Bound states of a waveguide link with two leads

· · · A · · ·
· B C D · · ·
· · E F · · ·
· G H I J · ↑
· K L M N O P
Q R S · T U ·
· · V · · ↓ ·

The lettered columns are 1, 2, 2, 2, 2, 2 and 1 wide, and the rows, from the top, 2, 1, 1, 1, 1, 2 and 1 high. Each arrow continues its row or column to infinity. With hard walls, bound the eigenvalues λₙ of −∇² below the continuum.

Bounds are rounded outwards (lower ones down, upper ones up). Gaps and binding energies come from the printed numbers.

The leads are 1 and 2 wide, so the continuum's edge is π²/4 = 2.467401. Cutting off the leads and separating these pieces, with Neumann conditions on all sides that aren't entirely wall, can only lower any level that lies below the edge:

piece | size | hard on | levels/π²
A | 2×2 | left, right, top | too high: (1/2)² + (1/4)² = 5/16
B | 2×1 | left, bottom, top | too high: (1/4)² + 1 = 17/16
CEHLSV | 2×7 | bottom, top | 0 + (1/7)² = 1/49; 0 + (2/7)² = 4/49; 0 + (3/7)² = 9/49; too high: (1/2)² + (1/7)² = 53/196
DFIM | 2×4 | bottom | 0 + (1/8)² = 1/64; 0 + (3/8)² = 9/64; too high: (1/2)² + (1/8)² = 17/64
GKR | 2×4 | bottom, top | 0 + (1/4)² = 1/16; too high: 0 + (1/2)² = 1/4
JN | 2×2 | top | 0 + (1/4)² = 1/16; too high: (1/2)² + (1/4)² = 5/16
O | 2×1 | top | too high: 0 + (1/2)² = 1/4
P | 1×1 | right, bottom | too high: (1/2)² + (1/2)² = 1/2
Q | 1×2 | left, bottom, top | too high: (1/2)² + (1/2)² = 1/2
TU | 4×2 | left, right | (1/4)² + 0 = 1/16; too high: (1/2)² + 0 = 1/4

With eight values below 1/4, at most eight levels lie there. Hard walls around CDEFHI (4×3, with 25/144), KLRS (4×3, with 25/144) and NOTU (4×3, with 25/144) prove at least three.

Cut each lead off. A hard wall at the cut raises the levels. A Robin wall with the coefficient κ = √(t − ε), where t is that lead's threshold, can only lower any level that lies below the energy ε. With ε at the edge, finite elements (Lehmann–Goerisch from below, Ritz from above) bracket the count:

lead kept, in widths | Robin levels ≥ | hard levels ≤ | count | time
0 | 0.8649, 1.259, 1.321, 2.235, 2.324, 2.620 | 0.8651, 1.277, 1.506, 2.306, 2.414, 2.646 | 5 | 0.5 s
1/2 | 0.8649, 1.273, 1.404, 2.264, 2.329, 2.616 | 0.8651, 1.275, 1.426, 2.295, 2.360, 2.636 | 5 | 0.5 s
3/2 | 0.8649, 1.273, 1.414, 2.277, 2.334, 2.585 | 0.8651, 1.274, 1.415, 2.284, 2.341, 2.627 | 5 | 0.5 s

Putting ε at each level gives the lower bounds below, and trial tails that decay at the rate κ give the upper ones. Binding is the edge minus the upper bound.

n | widest lead's κ | lower | upper | binding/edge | gap/binding
1 | 1.265 | 0.864988 | 0.865000 | 64.9% | 0.00075%
2 | 1.092 | 1.27371 | 1.27376 | 48.4% | 0.0042%
3 | 1.025 | 1.41463 | 1.41466 | 42.7% | 0.0028%
4 | 0.4325 | 2.28014 | 2.28023 | 7.59% | 0.048%
5 | 0.36 | 2.33760 | 2.33770 | 5.26% | 0.077%

So exactly five levels lie below the edge. The maps give the trial probabilities in percent (uncertified), with the sign of ψ, or ± where both signs matter.

n = 1, with under 1% in the leads:
 ·  ·  · <1  ·  ·  ·
 · <1  2  2  ·  ·  ·
 ·  ·  9  7  ·  ·  ·
 ·  2 18 10 <1  ·  ·
 ·  8 18  3 <1 <1 <1
<1  9 12  · <1 <1  ·
 ·  · <1  ·  ·  ·  ·

n = 2, with under 1% in the leads:
  ·   ·   ·  −1   ·   ·   ·
  ·  <1  −2  −5   ·   ·   ·
  ·   ·  −7 −12   ·   ·   ·
  ·  +2  ±4 −11  −1   ·   ·
  ·  +9  +5  −3  −2  <1  <1
 <1 +18 +14   ·  −2  −2   ·
  ·   ·  <1   ·   ·   ·   ·

n = 3, with 2% in the leads:
  ·   ·   ·  <1   ·   ·   ·
  ·  <1  <1  −1   ·   ·   ·
  ·   ·  −1  −1   ·   ·   ·
  ·  <1  −1  ±1  +2   ·   ·
  ·  +1  <1  <1 +16  +7  <1
 <1  +1  +1   · +31 +34   ·
  ·   ·  <1   ·   ·   ·   ·

n = 4, with 5% in the leads:
  ·   ·   ·  −1   ·   ·   ·
  ·  <1  +1  −2   ·   ·   ·
  ·   ·  +4  −5   ·   ·   ·
  ·  +1 +13 −10  −6   ·   ·
  ·  ±1  +7  −5 −10  +1  <1
 −1 −12  −3   ·  ±2 +10   ·
  ·   ·  <1   ·   ·   ·   ·

n = 5, with 5% in the leads (rounding makes the sum 101%):
  ·   ·   ·  +7   ·   ·   ·
  ·  <1  +4 +17   ·   ·   ·
  ·   ·  +4  +8   ·   ·   ·
  ·  <1  −5  −5  −4   ·   ·
  ·  +1  −8  −6  −7  <1  <1
 +1 +10  ±1   ·  ±1  +7   ·
  ·   ·  <1   ·   ·   ·   ·